The one-dimensional soft-Coulomb model of H₃

Three electrons on a continuous line repel by w(r) = 1/√(r² + 2.25), in atomic units. Fixed nuclei of charges 1, 1 and 1 at x = −1.75, −0.25 and 1.75 attract each with v(x) = −1/√((x + 1.75)² + 2.25) − 1/√((x + 0.25)² + 2.25) − 1/√((x − 1.75)² + 2.25). E is the lowest doublet, and E′ the second doublet. Nuclear repulsion is not included.

Bounds, including those on v and orbital energies, are rounded outwards (lower ones down, upper ones up). Gaps come from the printed numbers.

Cutting the line at ±21 with Neumann conditions can only lower E, and v ≥ −0.144 outside. With one, two or three electrons out there, their repulsion dropped and the rest bounded as below, the energy is at least −2.248 − 0.144 = −2.392, −1.362 − 2 × 0.144 = −1.650 or −3 × 0.144 = −0.432. So a lower bound for |x| < 21 holds on the whole line, up to −2.392.

At the nuclei, v(−1.75) = −2/3 − 1/√4.5 − 1/√14.5 = −1.401, v(−0.25) = −1/√4.5 − 2/3 − 1/√6.25 = −1.538 and v(1.75) = −1/√14.5 − 1/√6.25 − 2/3 = −1.329. Inside the cuts, orbitals 1 to 4 have energies of at least −1.362, −1.032, −0.736, −0.524. Dropping w gives E ≥ −2 × 1.362 − 1.032 = −3.756.

A preliminary trial state gives E ≤ −2.58. Bazley's inequality w ≥ P[P(w + c)⁻¹P]⁻¹P − c holds for any projection P and shift c > 0. If P keeps the orbital products with energy under the cutoff −2.58 + 3c, all others stay at or above −2.58, and a finite matrix gives the bound. Projected singly, the pairs in the orbitals (1,1,2), even or odd under exchange, would trade means for harmonic means:
pair | number | ⟨w⟩ | 1/⟨1/(w + 0.15)⟩ − 0.15
(1,1) even | 1 | 0.504 | 0.474
(1,2) odd | 1.5 | 0.418 − 0.078 ≈ 0.340 | 0.318
(1,2) even | 0.5 | 0.418 + 0.078 ≈ 0.496 | 0.462
First order is about −3.756 + 0.504 + 1.5 × 0.340 + 0.5 × 0.496 ≈ −2.494. The cutoff −2.13 keeps 87 doublets and gives −2.585. The best trial state's main configurations in the first eight orbitals have these uncertified weights.
orbitals | energy | in that matrix's lowest state | in the best trial state
(1,1,2) | −2 × 1.362 − 1.032 = −3.756 | 0.8266 | 0.8215
(1,1,4) | −2 × 1.362 − 0.524 = −3.248 | 0.0849 | 0.0865
(1,2,3) | −1.362 − 1.032 − 0.736 = −3.130 | 0.0804 | 0.0828
(1,1,3) | −2 × 1.362 − 0.736 = −3.460 | 0.0037 | 0.0036
(1,3,4) | −1.362 − 0.736 − 0.524 = −2.622 | 0.0014 | 0.0016
(2,2,4) | −2 × 1.032 − 0.524 = −2.588 | 0.0011 | 0.0012
(2,3,3) | −1.032 − 2 × 0.736 = −2.504 | 0.0005 | 0.0005
all others | – | 0.0014 | 0.0023

Rayleigh–Ritz with walls at ±21 gives upper bounds, and gaps are relative to w's effect, 1.17.
c | cutoff | Neumann states | lower | upper | gap | time
0.15 | −2.13 | 87 | −2.5846 | −2.5809 | 0.32% | 80 ms
0.3 | −1.68 | 225 | −2.5831 | −2.5817 | 0.12% | 0.13 s
0.7 | −0.48 | 1397 | −2.58228 | −2.58208 | 0.017% | 1.4 s
So −2.58228 ≤ E ≤ −2.58208. Removing electrons in turn (the least spin is lowest, by Lieb–Mattis) leaves H₃⁺ in [−2.24727, −2.24725], costing 0.33481 to 0.33503, then H₃²⁺ in [−1.36198, −1.36197], costing 0.88527 to 0.88530.

The same method encloses the other state.
state | bound without w (inside the cuts) | main orbitals and weight | lower | upper | minus E
second doublet | −3.460 | (1,1,3), 56% | −2.42678 | −2.42628 | [0.15530, 0.15600]

Moving the three nuclei gives:
spacings | nuclear repulsion | that plus E | E′ − E
0.5, 1 | w(0.5) + w(1) + w(1.5) = 1.6586 | [−1.20935, −1.20857] | [0.13903, 0.14162]
1, 1.5 | w(1) + w(1.5) + w(2.5) = 1.3691 | [−1.36273, −1.36211] | [0.15428, 0.15548]
1.5, 2 | w(1.5) + w(2) + w(3.5) = 1.134017 | [−1.44827, −1.44806] | [0.15530, 0.15600]
2, 2.5 | w(2) + w(2.5) + w(4.5) = 0.9538 | [−1.48517, −1.48420] | [0.13202, 0.13428]
3, 3.5 | w(3) + w(3.5) + w(6.5) = 0.7107 | [−1.48275, −1.48229] | [0.07384, 0.07498]
So along this path the total has a local minimum between (1.5, 2) and (3, 3.5).